Density-matrix bounds for HSC⁻ as C–S–H bends, (10e, 8o)

The model geometry is Cs, with these bond lengths in Å: C–S 1.57; S–H 1.86. Angle: H–S–C 122°. From there the angle C–S–H is set to θ = 90°, 105°, 120°, 135° and 150°. At each point H is the Coulomb Hamiltonian of 10 electrons in the 8 natural orbitals of a ¹A′ CASSCF/def2-SVP solution, with 7 inner orbitals (6 a′, 1 a″) kept full. This finite model is defined by its integrals in double precision, and its lower bounds say nothing about the continuum.

Orbitals at 120° (Cs labels; main atomic weights):
1 (a′): σ(S–H); S 3p 61%, H 1s 32%
2 (a′): σ(C–S); C 2s 74%, S 3p 18%
3 (a′): σ(C–S); C 2p 53%, S 3p 41%
4 (a″): π(C–S); S 3p 75%, C 2p 25%
5 (a′): mixed; C 2p 50%, H 1s 36%
6 (a′): mixed; C 2p 41%, S 3p 32%
7 (a″): π*(C–S); C 2p 74%, S 3p 25%
8 (a′): σ*(C–S); S 3p 35%, C 2p 33%

E(θ) is H's lowest singlet eigenvalue, in millihartree (mEh) from −435.633 hartree. The correlation energy will mean its depth below the restricted Hartree–Fock solution of H that is reached from Φ, the closed-shell determinant of these orbitals with most weight in that state. How do the lower bounds hold up along this path, and do MP2 or coupled cluster fall below them?

Energy bounds are rounded outwards (lower ones down, upper ones up), and MP2, CCSD and CCSD(T) energies towards E. The bounds' gaps, and the percentages that follow, come from the printed numbers.

⟨H⟩ is linear in the one- and two-electron density matrices (the moments), so its minimum under conditions that every state obeys is a lower bound, here certified in interval arithmetic. The minimizing moments are called the optimum. With annihilators a, occupations n = a†a and their total N, ⟨B†B⟩ ≥ 0 for any linear combination B of monomials aa (D), a†a† (Q) or a†a (G). For aaa (T1) or a†aa (T2), the three-electron terms cancel in ⟨B†B + BB†⟩ ≥ 0. The moments are spin-invariant, and obey the sum rules ⟨X(N − 10)⟩ = ⟨XS_z⟩ = 0 for X = 1 or a†a.

Full CI gives the trial state Ψ (¹A′), which is numerically exact, so the gaps below are the lower bounds' own slack.
θ | natural occupations | weight of Φ | correlation energy | E ≤
90° | 1.98 1.98 1.97 1.95 1.85 0.16 0.07 0.03 | 0.88 | 106 | −76.165
105° | 1.99 1.98 1.97 1.95 1.89 0.13 0.07 0.03 | 0.89 | 104 | −100.848
120° | 1.99 1.98 1.97 1.95 1.89 0.12 0.07 0.03 | 0.90 | 105 | −109.142
135° | 1.99 1.98 1.97 1.95 1.90 0.12 0.07 0.03 | 0.90 | 107 | −105.223
150° | 1.99 1.98 1.97 1.94 1.90 0.12 0.07 0.03 | 0.90 | 109 | −91.713

Lower bounds, with each gap as a share of the correlation energy:
θ | DQ | DQG | DQG+T1 | DQG+T1+T2
90° | −577 (472%) | −87.04 (10%) | −83.91 (7.3%) | −76.868 (0.66%)
105° | −601 (481%) | −110.87 (9.6%) | −107.92 (6.8%) | −101.532 (0.66%)
120° | −611 (478%) | −119.05 (9.4%) | −116.14 (6.7%) | −109.828 (0.65%)
135° | −610 (472%) | −115.55 (9.7%) | −112.51 (6.8%) | −105.930 (0.66%)
150° | −602 (468%) | −102.72 (10%) | −99.42 (7.1%) | −92.454 (0.68%)
mean seconds | 0.1 | 0.2 | 0.5 | 4.0

Next is the DQG optimum, uncertified. An eigenvalue is the least value of a condition's mean square over B with coefficients of norm 1 (– if above −10⁻⁵).
θ | DQG gap | largest difference from Ψ's occupations | T1 eigenvalue | T2 eigenvalue | gap closed by T1
90° | 10.875 | 0.026 | −0.011 | −0.015 | 29%
105° | 10.022 | 0.022 | −0.0099 | −0.014 | 29%
120° | 9.908 | 0.021 | −0.0093 | −0.013 | 29%
135° | 10.327 | 0.022 | −0.0084 | −0.012 | 29%
150° | 11.007 | 0.022 | −0.0085 | −0.012 | 30%

At 90°, Ψ has the leading weights |22222000⟩ 0.876, |22220200⟩ 0.059, |22211110⟩ 0.012 (digits are occupations of that point's natural orbitals, in order). The DQG optimum violates T1, for example on orbitals 2 [σ(C–S)], 4 [π(C–S)], 5, 6 [mixed] and 7 [π*(C–S)]. Take B₁ = a₄↑a₂↓a₂↑, B₂ = a₆↓a₅↑a₄↑ and B₃ = a₇↓a₇↑a₄↑ (braces are anticommutators).
rounded mean of | Ψ | DQG
{B₁†, B₁} = n₂↑n₂↓n₄↑ + (1−n₂↑)(1−n₂↓)(1−n₄↑) = 1 − n₂↑ − n₂↓ − n₄↑ + n₂↑n₂↓ + n₂↑n₄↑ + n₂↓n₄↑ | 0.9638 | 0.9625
{B₂†, B₂} = n₄↑n₅↑n₆↓ + (1−n₄↑)(1−n₅↑)(1−n₆↓) | 0.0123 | 0.0101
{B₃†, B₃} = n₄↑n₇↑n₇↓ + (1−n₄↑)(1−n₇↑)(1−n₇↓) | 0.0096 | 0.0075
{B₁†, B₂} = [n₄↑ + (1−n₄↑)]a†₂↑a†₂↓a₆↓a₅↑ = a†₂↑a†₂↓a₆↓a₅↑ | −0.0006 | −0.0009
{B₁†, B₃} = [n₄↑ + (1−n₄↑)]a†₂↑a†₂↓a₇↓a₇↑ = a†₂↑a†₂↓a₇↓a₇↑ | −0.0697 | −0.0858
{B₂†, B₃} = [n₄↑ + (1−n₄↑)]a†₅↑a†₆↓a₇↓a₇↑ = a†₅↑a†₆↓a₇↓a₇↑ | −0.0001 | −0.0056
For B = B₁ + 4B₂ + 8B₃, the last column gives ⟨B†B + BB†⟩ = 0.9625 + 16×0.0101 + 64×0.0075 − 8×0.0009 − 16×0.0858 − 64×0.0056 = −0.1343, against 0.6486 in Ψ. Alone, this 3×3 block, the better of two tried, gives E ≥ −87.01, closing 0.3% of the gap.

At 120°, Ψ has the leading weights |22222000⟩ 0.897, |22220200⟩ 0.038, |22211110⟩ 0.013. The DQG optimum violates T1, for example on orbitals 2 [σ(C–S)], 4 [π(C–S)] and 7 [π*(C–S)]. Take B₁ = a₄↑a₂↓a₂↑ and B₂ = a₇↓a₇↑a₄↑.
rounded mean of | Ψ | DQG
{B₁†, B₁} = n₂↑n₂↓n₄↑ + (1−n₂↑)(1−n₂↓)(1−n₄↑) = 1 − n₂↑ − n₂↓ − n₄↑ + n₂↑n₂↓ + n₂↑n₄↑ + n₂↓n₄↑ | 0.9650 | 0.9634
{B₂†, B₂} = n₄↑n₇↑n₇↓ + (1−n₄↑)(1−n₇↑)(1−n₇↓) | 0.0088 | 0.0068
{B₁†, B₂} = [n₄↑ + (1−n₄↑)]a†₂↑a†₂↓a₇↓a₇↑ = a†₂↑a†₂↓a₇↓a₇↑ | −0.0753 | −0.0879
In the last column the cross term's size exceeds the Cauchy–Schwarz limit √(0.9634×0.0068) = 0.0809. For B = B₁ + 9B₂, ⟨B†B + BB†⟩ = 0.9634 + 81×0.0068 − 18×0.0879 = −0.0680, against 0.3224 in Ψ. Alone, this 2×2 block gains next to nothing.

That optimum also violates T2, for example on orbitals 5, 6 [mixed] and 7 [π*(C–S)]. Take B₁ = a†₆↓a₇↑a₆↑ and B₂ = a†₇↓a₆↑a₅↑.
rounded mean of | Ψ | DQG
{B₁†, B₁} = n₆↑(1−n₆↓)n₇↑ + (1−n₆↑)n₆↓(1−n₇↑) = n₆↓ − n₆↑n₆↓ + n₆↑n₇↑ − n₆↓n₇↑ | 0.0086 | 0.0039
{B₂†, B₂} = n₅↑n₆↑(1−n₇↓) + (1−n₅↑)(1−n₆↑)n₇↓ | 0.0076 | 0.0019
{B₁†, B₂} = [n₆↑ + (1−n₆↑)]a†₇↑a†₇↓a₆↓a₅↑ = a†₇↑a†₇↓a₆↓a₅↑ | 0.0002 | 0.0047
In the last column the cross term's size exceeds the Cauchy–Schwarz limit √(0.0039×0.0019) = 0.0027. For B = B₁ − B₂, ⟨B†B + BB†⟩ = 0.0039 + 0.0019 − 2×0.0047 = −0.0036, against 0.0158 in Ψ. Alone, this 2×2 block gains next to nothing.

At 150°, where the DQG gap is largest in mEh, Ψ has the leading weights |22222000⟩ 0.896, |22220200⟩ 0.036, |22211110⟩ 0.015. The DQG optimum violates T1, for example on orbitals 2 [on C], 3 [σ(C–S)], 4 [π(C–S)], 6 [in-plane π*(C–S)], 7 [π*(C–S)] and 8 [σ*(C–S)]. Take B₁ = a₄↑a₃↑a₂↑, B₂ = a₈↑a₇↑a₂↑ and B₃ = a₇↑a₆↑a₂↑.
rounded mean of | Ψ | DQG
{B₁†, B₁} = n₂↑n₃↑n₄↑ + (1−n₂↑)(1−n₃↑)(1−n₄↑) = 1 − n₂↑ − n₃↑ − n₄↑ + n₂↑n₃↑ + n₂↑n₄↑ + n₃↑n₄↑ | 0.9524 | 0.9451
{B₂†, B₂} = n₂↑n₇↑n₈↑ + (1−n₂↑)(1−n₇↑)(1−n₈↑) | 0.0045 | 0.0051
{B₃†, B₃} = n₂↑n₆↑n₇↑ + (1−n₂↑)(1−n₆↑)(1−n₇↑) | 0.0049 | 0.0018
{B₁†, B₂} = [n₂↑ + (1−n₂↑)]a†₃↑a†₄↑a₈↑a₇↑ = a†₃↑a†₄↑a₈↑a₇↑ | 0.0392 | 0.0418
{B₁†, B₃} = [n₂↑ + (1−n₂↑)]a†₃↑a†₄↑a₇↑a₆↑ = a†₃↑a†₄↑a₇↑a₆↑ | 0.0100 | 0.0078
{B₂†, B₃} = −[n₂↑n₇↑ − (1−n₂↑)(1−n₇↑)]a†₈↑a₆↑ = (1 − n₂↑ − n₇↑)a†₈↑a₆↑ | −0.0007 | −0.0033
For B = B₁ − 11B₂ − 14B₃, the last column gives ⟨B†B + BB†⟩ = 0.9451 + 121×0.0051 + 196×0.0018 − 22×0.0418 − 28×0.0078 − 308×0.0033 = −0.2394, against 1.0993 in Ψ. Alone, this 3×3 block gives E ≥ −102.70, closing 0.2% of the gap.

That optimum also violates T2, for example on orbitals 4 [π(C–S)], 5 [σ*(S–H)], 6 [in-plane π*(C–S)] and 7 [π*(C–S)]. Take B₁ = a†₅↓a₆↑a₄↑, B₂ = a†₇↓a₆↑a₅↑ and B₃ = a†₆↓a₇↑a₆↑.
rounded mean of | Ψ | DQG
{B₁†, B₁} = n₄↑(1−n₅↓)n₆↑ + (1−n₄↑)n₅↓(1−n₆↑) = n₅↓ − n₄↑n₅↓ + n₄↑n₆↑ − n₅↓n₆↑ | 0.0548 | 0.0653
{B₂†, B₂} = n₅↑n₆↑(1−n₇↓) + (1−n₅↑)(1−n₆↑)n₇↓ | 0.0090 | 0.0041
{B₃†, B₃} = n₆↑(1−n₆↓)n₇↑ + (1−n₆↑)n₆↓(1−n₇↑) | 0.0092 | 0.0037
{B₁†, B₂} = −[n₆↑ + (1−n₆↑)]a†₄↑a†₇↓a₅↓a₅↑ = −a†₄↑a†₇↓a₅↓a₅↑ | 0.0003 | −0.0008
{B₁†, B₃} = −[n₆↑ + (1−n₆↑)]a†₄↑a†₆↓a₇↑a₅↓ = −a†₄↑a†₆↓a₇↑a₅↓ | 0.0154 | 0.0144
{B₂†, B₃} = [n₆↑ + (1−n₆↑)]a†₅↑a†₆↓a₇↓a₇↑ = a†₅↑a†₆↓a₇↓a₇↑ | 0.0003 | 0.0033
For B = B₁ + 2B₂ − 3B₃, the last column gives ⟨B†B + BB†⟩ = 0.0653 + 4×0.0041 + 9×0.0037 − 4×0.0008 − 6×0.0144 − 12×0.0033 = −0.0142, against 0.0788 in Ψ. Alone, this 3×3 block gains next to nothing.

MP2, CCSD (iterated from the CISD amplitudes) and CCSD(T) are floating-point values for the same H, on the restricted Hartree–Fock solution that Φ relaxes to.
θ | HOMO–LUMO gap (hartree) | MP2 | CCSD | CCSD(T)
90° | 0.38 | −53.0 | −72.5 | −75.23
105° | 0.42 | −81.2 | −97.6 | −99.94
120° | 0.42 | −91.8 | −106.0 | −108.20
135° | 0.41 | −90.0 | −101.9 | −104.19
150° | 0.38 | −79.1 | −88.2 | −90.56
All the values shown lie above the upper bounds, and so above E.

One point's lower bound and another's upper bound enclose E(150°) − E(120°), which the trial energies put at 17.429.
conditions | at least | at most | width over that
DQG | −102.72 − (−109.142) = 6.422 | −91.713 − (−119.05) = 27.337 | 120%
DQG+T1 | −99.42 − (−109.142) = 9.722 | −91.713 − (−116.14) = 24.427 | 84%
DQG+T1+T2 | −92.454 − (−109.142) = 16.688 | −91.713 − (−109.828) = 18.115 | 8.2%
DQG+T1+T2 proves that 120° is the lowest of these points in this orbital space, whereas DQG+T1 cannot rule out 135°.